Rydberg blockade on a king's graph with vacancies (27 atoms), at detuning Δ = 1.5

27 atoms sit on a square grid of spacing 1 (dots are empty):
  1  2  3  4  .  5
  6  7  8  9 10 11
  . 12 13 14 15 16
  .  . 17  . 18  .
 19 20  . 21 22 23
 24 25  .  . 26 27
A radius of 1.6 blockades 64 pairs. No such pair may be doubly excited. In units of half the Rabi frequency, H = −Σ σˣᵢ − Δk on the allowed configurations, where k counts excited atoms and Δ = 1.5. Bound the lowest energy E₀.

Bounds, including those on Hψ/ψ, ⟨k⟩ and the cliques' levels, are rounded outwards (lower ones down, upper ones up). Widths come from the printed bounds.

Keeping the blockade only inside the cliques {1,2,6,7}, {3,4,8,9}, {5}, {10,11,15,16}, {12,13,17}, {14,18}, {19,20,24,25}, {21}, {22,23,26,27} enlarges the space, which can only lower the energy. Each clique is then a superatom whose drive grows as √size, with lowest level −(1.5 + √(2.25 + 4×4))/2 > −2.887, −(1.5 + √(2.25 + 4×3))/2 > −2.638, −(1.5 + √(2.25 + 4×2))/2 > −2.351 and −(1.5 + √(2.25 + 4×1))/2 = −2, so E₀ ≥ −5×2.887 − 2.638 − 2.351 − 2×2 = −23.424.

Off-diagonal elements are ≤ 0, so E₀ ≥ min Hψ/ψ for any ψ > 0 (Barta). The N(k) configurations with k excitations leave at most F(k) atoms free to be excited. Take ψ = 0.9ᵏ. Then Hψ/ψ (last column) is lowest for an excited set that leaves the most free:
k | N | such a set | its free atoms | F | −k/0.9 − 1.5k − 0.9F ≥
0 | 1 | {} | {1…27} | 27 | −24.3
1 | 27 | {5} | {1,2,3,4,6,7,8,9,12…27} | 24 | −24.22
2 | 287 | {5,16} | {1,2,3,4,6,7,8,9,12,13,14,17,19…27} | 21 | −24.13
3 | 1550 | {1,5,16} | {3,4,8,9,12,13,14,17,19…27} | 17 | −23.14
4 | 4565 | {5,16,21,23} | {1,2,3,4,6,7,8,9,12,13,14,19,20,24,25} | 15 | −23.95
5 | 7325 | {1,5,12,14,16} | {3,4,19…27} | 11 | −22.96
6 | 6114 | {1,3,5,12,14,16} | {19…27} | 9 | −23.77
7 | 2393 | {1,3,5,12,14,16,21} | {19,20,23,24,25,27} | 6 | −23.68
8 | 362 | {1,3,5,12,14,16,21,23} | {19,20,24,25} | 4 | −24.49
9 | 24 | {1,3,5,12,14,16,19,21,23} | {} | 0 | −23.5
So this ψ gives E₀ ≥ −24.49. From above, ψ = 0.95ᵏ weights the rows by N×0.9025ᵏ ≈ 1, 24.4, 234, 1139, 3029, 4386, 3304, 1167, 159, 9.53. The unrounded weights give ⟨k⟩ ≥ 5.003, so E₀ ≤ −(1.5 + 2/0.95)⟨k⟩ ≤ −18.03.

Now let ψ be any function of k. Barta gives E₀ ≥ −23.74 if every ratio r(k) = ψ(k+1)/ψ(k) has F(k)r(k) ≤ 23.74 − 1.5k − k/r(k−1). Rounding each down:
  r(0) = 23.74/27 → 0.879
  r(1) = (23.74 − 1.5 − 1/0.879)/24 → 0.879
  r(2) = (23.74 − 3 − 2/0.879)/21 → 0.879
  r(3) = (23.74 − 4.5 − 3/0.879)/17 → 0.931
  r(4) = (23.74 − 6 − 4/0.931)/15 → 0.896
  r(5) = (23.74 − 7.5 − 5/0.896)/11 → 0.969
  r(6) = (23.74 − 9 − 6/0.969)/9 → 0.949
  r(7) = (23.74 − 10.5 − 7/0.949)/6 → 0.977
  r(8) = (23.74 − 12 − 8/0.977)/4 → 0.887
and finally 23.74 − 13.5 − 9/0.887 ≈ 0.093 ≥ 0. This is a tridiagonal eigenproblem with squared off-diagonals (k+1)F(k) = 27, 48, 63, 68, 75, 66, 63, 48, 36. Rayleigh's upper bound replaces F(k) by its mean (k+1)N(k+1)/N(k), giving 27, 2²×287/27 ≈ 42.5, 3²×1550/287 ≈ 48.6, 4²×4565/1550 ≈ 47.1, 5²×7325/4565 ≈ 40.1, 6²×6114/7325 ≈ 30.0, 7²×2393/6114 ≈ 19.2, 8²×362/2393 ≈ 9.68, 9²×24/362 ≈ 5.37.

Barta's and Rayleigh's bounds, each optimized separately, with parameters counted after symmetry and widths relative to the 6.4464 that driving provably gains below −13.5:
  ψ(k), from the two tridiagonal eigenvalues (9 parameters): [−23.7304, −18.1586], 86%
  a factor per excited atom (25 parameters, 0.3 s): [−21.8902, −19.9139], 31%
  × a function of k (33 parameters, 0.5 s): [−21.2552, −19.9167], 21%
  × a factor per free atom (53 parameters, 6 s): [−20.1389, −19.9436], 3.0%
  eigenvector (all 22,648 configurations): [−19.9465, −19.9464]

Eigenvectors also give E₀ ≥ −18.3535 at Δ = 1.25 and −21.6431 at 1.75. By concavity in Δ, the ground state's ⟨k⟩ lies between 4(19.9464 − 18.3535) = 6.3716 and 4(21.6431 − 19.9464) = 6.7868.